Can He₂H₂⁵⁺ as a piece of the face-centred cubic lattice hold together at any size?

Nuclei 1–4, of charges 1, 2, 2, 1, are fixed at (0,0,0), (0,1,1), (1,0,1) and (2,1,1), in units of a/√2. An electron in ℝ³, at distances r₁, …, r₄ from them, has H = −½Δ − 1/r₁ − 2/r₂ − 2/r₃ − 1/r₄ in atomic units. Does its ground energy E(a), plus the nuclear repulsion, ever fall below He⁺'s −2? If the charges are multiplied by t, below which t* does some size fall under the scaled atom's −2t²?

Bounds are rounded outwards (lower ones down, upper ones up), with coefficients of −1/a² rounded up and sizes after "up to" rounded down. The gap comes from the printed bounds.

The point group is C₁, and no two sites are equivalent. The repulsion is u/a with u = 10/1 + 2/1.41 + 1/1.73, which with exact distances is between 11.9 and 12.0. So He₂H₂⁵⁺ can be bound only where B = a(−2 − E) exceeds u.

Large a. For any vector field F, ‖∇ψ + Fψ‖² ≥ 0 shows that E is above the least value of W = potential + ½div F − ½F². Take F radial, of size Z(1 − r²/(0.5a)²), within 0.5a of each nucleus Z, and zero elsewhere. There the other charges Z′, at distances xa, attract by at most Φ/a + Gr/a², with Φ = Σ Z′/x and G = Σ Z′/(x(x − 0.5)). So W ≥ −Z²/2 − Φ/a − Gr/a² + (Z²r²/2 − 2Zr)/(0.5a)². Minimizing over r leaves −Z²/2 − Φ/a − (2 + 0.25G/Z)²/(0.5a²). Outside, W is harmonic, and it jumps up on leaving a sphere, so it is no lower. With exact distances and Φ and G rounded up, E is above the least of these:
site 1: Φ = 4/1 + 1/1.73 ≈ 4.58 and G = 4/(1×0.5) + 1/(1.73×1.23) ≈ 8.47, giving −0.5 − 4.58/a − 34/a²;
site 2: Φ = 3/1 + 1/1.41 ≈ 3.71 and G = 3/(1×0.5) + 1/(1.41×0.914) ≈ 6.78, giving −2 − 3.71/a − 16.3/a²;
site 3: Φ = 4/1 ≈ 4 and G = 4/(1×0.5) ≈ 8, giving −2 − 4/a − 18/a²;
site 4: Φ = 2/1 + 2/1.41 + 1/1.73 ≈ 4 and G = 2/(1×0.5) + 2/(1.41×0.914) + 1/(1.73×1.23) ≈ 6.02, giving −0.5 − 4/a − 24.6/a².

Small a. E rises with a (Lieb–Simon) from the united atom's −18, so B ≤ u up to a = 11.9/16 ≥ 0.74. Birman–Schwinger floors carry that on. They keep 2 shells of Sturmians a site, and overstate the attraction by giving all later shells the next one's strength, 1/3:
E(0.74) ≥ −7.87 covers a ≤ 11.9/5.87, so up to 2.
E(2) ≥ −5.61 covers a ≤ 11.9/3.61, so up to 3.2.
From 3.2 on, the large-a formula gives B ≤ 10.5 ≤ 11.9. So no size of this He₂H₂⁵⁺ is bound. With 1 shell the steps only get to 1.9. It takes 2 steps with 2 shells (30 ms) and 2 steps with 3 shells (40 ms).

Charges times t, at size a/t, have t² times the energy and t³ times the repulsion, so t* = sup B/u. (Below it the cluster beats one atom and bare nuclei, though it may still break up in other ways.) The floors below use 8 shells, or where starred Neumann bracketing with a sphere around each nucleus. Between rows E rises, and a²E lies above its chord, being a minimum of functions linear in a. That gives a ceiling on B throughout the stretch from the row before. The last column, from Gaussians, is uncertified.
a | E ≥ | B ≤ | B ≤, throughout | B ≈
0.25 | −12.77 | 2.70 | 3.20 | 2.69
0.5 | −9.458 | 3.73 | 3.73 | 3.73
0.75 | −7.589 | 4.20 | 4.20 | 4.19
1 | −6.399 | 4.40 | 4.40 | 4.39
1.25 | −5.578 | 4.48 | 4.48 | 4.45
1.5 | −4.983 | 4.48 | 4.50 | 4.45
2 | −4.199 | 4.40 | 4.52 | 4.33
2.5 | −3.734 | 4.34 | 4.43 | 4.19
3 | −3.453 | 4.36 | 4.40 | 4.09
4 | −3.170 | 4.68 | 4.72 | 4.02
5 | −3.050 | 5.25 | 5.25 | 4.01
6 | −3.002 | 6.02 | 6.02 | 4.00
7.5 | −2.829* | 6.22 | 6.31 | 4.00
10 | −2.562* | 5.62 | 6.33 | 4.00
Beyond 10, the large-a formula gives B ≤ 5.8. At a = 1.25 a Sturmian trial function has E ≤ −5.54, so B reaches 4.42. The ceiling 6.33 comes from 7.5 ≤ a ≤ 10, where B is really about 4.00, so most of the slack there is in the floors. So 4.42/12 ≤ t* ≤ 6.33/11.9, or t* is in [0.368, 0.532], a gap of 45% of the lower end.